Ground-state bootstrap of two planar rotors with gear-like coupling

The angles φⱼ have period 2π, and nⱼ = −i ∂/∂φⱼ has no cut-off. H = n₁² + n₂² + V, with
  V = cos φ₁ + cos φ₂ − cos 2φ₁ − 6 cos 2φ₂ − 0.5 cos(2φ₁ + φ₂).
Bound the ground energy E₀ on both sides.

Bounds, including derived ones, are rounded outwards (lower ones down, upper ones up). Gaps and growth factors come from the printed numbers, and keep two significant digits.

The ground state is invariant under (φ₁, φ₂) → (−φ₁, −φ₂). For an angle θ, write i[H, θ] = 2κm with [θ, m] = i, and V′ = i[m, V]. The stationarity of m sin tθ is the recursion 2κt⟨m cos tθ m⟩ = ⟨V′ sin tθ⟩ − ½κt³⟨cos tθ⟩. For instance, at t = 1:
  θ = 2φ₁ + φ₂: κ = 5, m = 0.4n₁ + 0.2n₂, V′ = −0.4 sin φ₁ − 0.2 sin φ₂ + 0.8 sin 2φ₁ + 2.4 sin 2φ₂ + 0.5 sin(2φ₁ + φ₂)
    ⟨m cos θ m⟩ = 0.025 + 0.04⟨cos φ₂⟩ − 0.01⟨cos 2φ₁⟩ − 0.02⟨cos(φ₁ + φ₂)⟩ − 0.25⟨cos(2φ₁ + φ₂)⟩ + 0.12⟨cos(2φ₁ − φ₂)⟩ + 0.02⟨cos(3φ₁ + φ₂)⟩ + 0.01⟨cos(2φ₁ + 2φ₂)⟩ − 0.04⟨cos(4φ₁ + φ₂)⟩ − 0.12⟨cos(2φ₁ + 3φ₂)⟩ − 0.025⟨cos(4φ₁ + 2φ₂)⟩
  θ = 2φ₁: κ = 4, m = 0.5n₁, V′ = −0.5 sin φ₁ + sin 2φ₁ + 0.5 sin(2φ₁ + φ₂)
    ⟨m cos θ m⟩ = (2 − ⟨cos φ₁⟩ + ⟨cos φ₂⟩ − 8⟨cos 2φ₁⟩ + ⟨cos 3φ₁⟩ − 2⟨cos 4φ₁⟩ − ⟨cos(4φ₁ + φ₂)⟩)/32

For a real periodic F, H is the local energy ε = (H exp F)/exp F plus a positive form in the operators ∂ⱼ − ∂ⱼF. Take
  F = −0.98 cos φ₁ − 0.8 cos φ₂ + 0.05 cos 2φ₁ + 0.57 cos 2φ₂ + 0.05 cos(2φ₁ + φ₂)
  ∂₁F = 0.98 sin φ₁ − 0.1 sin 2φ₁ − 0.1 sin(2φ₁ + φ₂)
  ∂₂F = 0.8 sin φ₂ − 1.14 sin 2φ₂ − 0.05 sin(2φ₁ + φ₂)
  ε = −1.46125 + 0.118 cos φ₁ + 1.102 cos φ₂ − 0.2798 cos 2φ₁ + 0.098 cos(φ₁ + φ₂) − 3.4 cos 2φ₂ − 0.098 cos 3φ₁ − 0.25 cos(2φ₁ + φ₂) − 0.057 cos(2φ₁ − φ₂) − 0.912 cos 3φ₂ + 0.005 cos 4φ₁ − 0.098 cos(3φ₁ + φ₂) − 0.04 cos(2φ₁ + 2φ₂) + 0.6498 cos 4φ₂ + 0.01 cos(4φ₁ + φ₂) + 0.057 cos(2φ₁ + 3φ₂) + 0.00625 cos(4φ₁ + 2φ₂)
A sum of squares proves ε ≥ −4.62, so E₀ ≥ −4.62.

At level L, an operator O combines products of up to L of V's exponentials, and of up to L − 1 with one nⱼ. Every state has ⟨O†O⟩ ≥ 0, and the ground state is stationary and has ⟨O†[H, O]⟩ ≥ 0 too. The least and greatest ⟨H⟩ that they allow bound E₀, by exactly checked semidefinite duals. The gap is from the lower bound to the best trial energy, relative to the energy gained from V, −E₀ ≈ 4.24.

L | operators | lower, from ⟨O†O⟩ alone | lower | upper | gap | seconds
1 | 13 | −4.60 | −4.51 | none | 0.063 | 0.07
2 | 63 | −4.2447 | −4.24262 | −1.59 | 4.2×10⁻⁵ | 2

Trial states give E₀ ≤ −4.2405 (a product state) and E₀ ≤ −4.24244 (all |nⱼ| ≤ 15). With constraints left out at level 2:

restriction | lower | distance from the best trial energy grows by
only multiples of one term's angle | −4.2440 | ×8.7
⟨O†[H, O]⟩ ≥ 0 only at level 1, stationarity kept | −4.2443 | ×10
no product of two exponentials | −4.2453 | ×16
no new operator uses 2φ₂ | −4.276 | ×190
no new operator uses φ₂ | −4.2455 | ×17

The constraints bound other means too. The last two columns are uncertified.

mean of | certified at level 2, with ⟨H⟩ ≤ the trial energy | an optimum of ⟨O†O⟩ ≥ 0 at level 1 | product state
cos(2φ₁ + φ₂) | [−0.27823, −0.27749] | −0.20 | −0.29
cos φ₁ | [−0.7049, −0.7030] | −0.66 | −0.70
cos φ₂ | [−0.9186, −0.9170] | −0.79 | −0.92
cos 2φ₁ | [0.31081, 0.31124] | 0.36 | 0.31
cos 2φ₂ | [0.71464, 0.71504] | 0.73 | 0.72
n₁² | [0.3595, 0.3616] | 0.34 | 0.36
n₁n₂ | [−0.01692, −0.01657] | −0.0090 | 0 within 10⁻⁴
n₂² | [1.4787, 1.4817] | 1.14 | 1.48

The mean of −0.5 cos(2φ₁ + φ₂) is provably positive, so that term is frustrated. O = −sin φ₁ − 0.2 sin 2φ₁ has zero mean, ⟨O[H, O]⟩ ≤ 0.417 and ⟨O²⟩ ≥ 0.242, so E₁ − E₀ ≤ 1.724 (diagonalization gives 1.471). Second-order perturbation theory gives −5.65, which is provably too low. The harmonic approximation min V + ½Σω, with min V ≈ −8.5 and ω ≈ 2.43, 7.01, gives −3.78, which is provably too high.